Casimir bounds for Mn₁₄ as a 14-site fragment of the honeycomb lattice

Sites 1…6, 9…14 are Mn⁴⁺ (s = 3/2); sites 7, 8 are Mn³⁺ (s = 2). H = Σ J Sᵢ·Sⱼ over 15 bonds (model values, cm⁻¹):
J = 30 on 3–7, 5–8, 6–7, 7–10, 8–9, 8–12
J = 20 on 1–2, 1–5, 2–6, 3–4, 6–9, 9–13, 10–14, 11–12, 13–14
Bound E₀, the lowest of its 4.2×10⁸ energies, by splitting H into solvable pieces.

Bounds are rounded outwards (lower ones down, upper ones up). Gaps, the slack and its shares come from the printed numbers.

If H is a sum of pieces, E₀ is at least the sum of their lowest eigenvalues. S(A) sums the spins on the sites A, so S(A)² = Σ s(s+1) + 2Σ Sᵢ·Sⱼ. Two such spins of sizes a and b, coupled to c (written a ⊗ b → c), have S(A)·S(B) = [c(c+1) − a(a+1) − b(b+1)]/2. Images are under (1 14)(2 13)(3 12)(4 11)(5 10)(6 9)(7 8).

Minimizing each bond, E₀ ≥ −9×20×(3/2)×(3/2 + 1) − 6×30×(3/2)×(2 + 1) = −1485. That would need S₆·S(2,7,9) = −2×3.75 − 4.5 = −12, below its minimum −9.

A star is a site with some of its neighbours. A linear program shares the couplings among stars:
  10 S₆·S(2,7,9) ≥ −10×(3/2)×(5 + 1) = −90; likewise S₉·S(6,8,13)
  20 S₇·S(3,6,10) ≥ −20×2×(9/2 + 1) = −220; likewise S₈·S(5,9,12)
  10 S₁·S(2,5) ≥ −10×(3/2)×(3 + 1) = −60; likewise S₁₄·S(10,13)
  10 S₂·S(1,6) ≥ −10×(3/2)×(3 + 1) = −60; likewise S₁₃·S(9,14)
  10 S₃·S(4,7) ≥ −10×(3/2)×(7/2 + 1) = −67.5; likewise S₁₂·S(8,11)
  10 S₅·S(1,8) ≥ −10×(3/2)×(7/2 + 1) = −67.5; likewise S₁₀·S(7,14)
  10 S₃·S₄ ≥ −10×(3/2)×(3/2 + 1) = −37.5; likewise S₁₁·S₁₂
Pairs in several pieces get their full J: 2×10 = 20 on 1–2, 1–5, 2–6, 3–4, 6–9; 20 + 10 = 30 on 3–7, 5–8, 6–7 (and pairs equivalent by symmetry). So E₀ ≥ −2×90 − 2×220 − 2×60 − 2×60 − 2×67.5 − 2×67.5 − 2×37.5 = −1205.

Any state's mean energy bounds E₀ from above. A collinear state with 2, 4, 5, 7, 9, 12, 14 down satisfies every bond and gives −6×90 − 9×45 = −945. In a coupled state Sᵢ acts as gᵢS(A) (projection theorem), with g = 1 at first. Joining A to B adds the energy K times the product S(A)·S(B), where K = Σ J gᵢgⱼ over the bonds between them:
  Align S(2,9) to 3: g = 1/2.
  Align S(4,7) to 7/2: g = 3/7 for s = 3/2 and 4/7 for s = 2.
  Align S(6,13) to 3: g = 1/2.
  Align S(8,11) to 7/2: g = 3/7 for s = 3/2 and 4/7 for s = 2.
  S(8,11) with S₁₂, 7/2 ⊗ 3/2 → 2: product (6 − 15.75 − 3.75)/2 = −6.75, K = 30×(4/7) + 20×(3/7) = 180/7, energy −1215/7; g scales by (15.75 − 6.75)/6 = 3/2 and −1/2.
  S₁ with S(8,11,12), 3/2 ⊗ 2 → 7/2: product (15.75 − 3.75 − 6)/2 = 3, K = 0, energy 0; g scales by (3.75 + 3)/15.75 = 3/7 and 4/7.
  S₃ with S(4,7), 3/2 ⊗ 7/2 → 2: product (6 − 3.75 − 15.75)/2 = −6.75, K = 20×(3/7) + 30×(4/7) = 180/7, energy −1215/7; g scales by (3.75 − 6.75)/6 = −1/2 and 3/2.
  S(1,8,11,12) with S₅, 7/2 ⊗ 3/2 → 2: product (6 − 15.75 − 3.75)/2 = −6.75, K = 20×(3/7) + 30×(24/49) = 1140/49, energy −7695/49; g scales by (15.75 − 6.75)/6 = 3/2 and −1/2.
  S(3,4,7) with S₁₄, 2 ⊗ 3/2 → 7/2: product (15.75 − 6 − 3.75)/2 = 3, K = 0, energy 0; g scales by (6 + 3)/15.75 = 4/7 and 3/7.
  S(1,5,8,11,12) with S(6,13), 2 ⊗ 3 → 5: product (30 − 6 − 12)/2 = 6, K = 0, energy 0; g scales by (6 + 6)/30 = 2/5 and 3/5.
  S(1,5,6,8,11,12,13) with S(2,9), 5 ⊗ 3 → 2: product (6 − 30 − 12)/2 = −18, K = 20×(9/35)×(1/2) + 3×20×(3/10)×(1/2) + 30×(72/245)×(1/2) = 783/49, energy −14094/49; g scales by (30 − 18)/6 = 2 and −1.
  S(3,4,7,14) with S₁₀, 7/2 ⊗ 3/2 → 2: product (6 − 15.75 − 3.75)/2 = −6.75, K = 30×(24/49) + 20×(3/7) = 1140/49, energy −7695/49; g scales by (15.75 − 6.75)/6 = 3/2 and −1/2.
  S(1,2,5,6,8,9,11,12,13) with S(3,4,7,10,14), 2 ⊗ 2 → 0: product (0 − 6 − 6)/2 = −6, K = 30×(3/5)×(36/49) + 20×(3/5)×(9/14) = 1026/49, energy −6156/49.
So E₀ ≤ −2×1215/7 − 2×7695/49 − 14094/49 − 6156/49 = −52650/49, with S = 0.

method | certified E₀ | relative gap to −1133.7
15 bonds | ≥ −1485.0 | 31%
+ 24 stars | ≥ −1205.0 | 6.3%
+ mixtures of S(A)², S(B)², S(A)·S(B) on pairs, ≤ 6 connected sites, stars or bicliques (0.4 s) | ≥ −1205.0 | 6.3%
SDP, ⟨O†O⟩ ≥ 0 for O linear in the spins (49 moments, <0.1 s) | ≥ −1528.9 | 35%
SDP, O quadratic (2177 moments, 5 s) | ≥ −1139.8 | 0.54%
collinear | ≤ −945.0 | 17%
coupled | ≤ −1074.4 | 5.2%
matrix-product state (80 multiplets kept, S = 0, 1 s) | ≤ −1133.7 | 0

Uncertified ⟨Sᵢ·Sⱼ⟩, averaged over images, in the matrix-product state (coupled state in brackets): −2.97 (−2.31) on 1–2, −2.70 (−2.89) on 1–5, −2.57 (−2.70) on 2–6, −3.04 (−2.89) on 3–4, −3.50 (−3.86) on 3–7, −3.63 (−3.31) on 5–8, −3.46 (−2.64) on 6–7, −2.35 (−2.70) on 6–9. The last split's slack, −1133.7 + 1205 = 71.3, divides among its pieces by how far their means in that state (from unrounded correlations) exceed their minima:
piece | mean | minimum | share with images
20 S₇·S(3,6,10) | −211.8 | −220 | 23%
10 S₃·S₄ | −30.4 | −37.5 | 20%
10 S₆·S(2,7,9) | −83.8 | −90 | 17%
10 S₂·S(1,6) | −55.5 | −60 | 13%
10 S₅·S(1,8) | −63.3 | −67.5 | 12%
10 S₁·S(2,5) | −56.7 | −60 | 9%
10 S₃·S(4,7) | −65.4 | −67.5 | 6%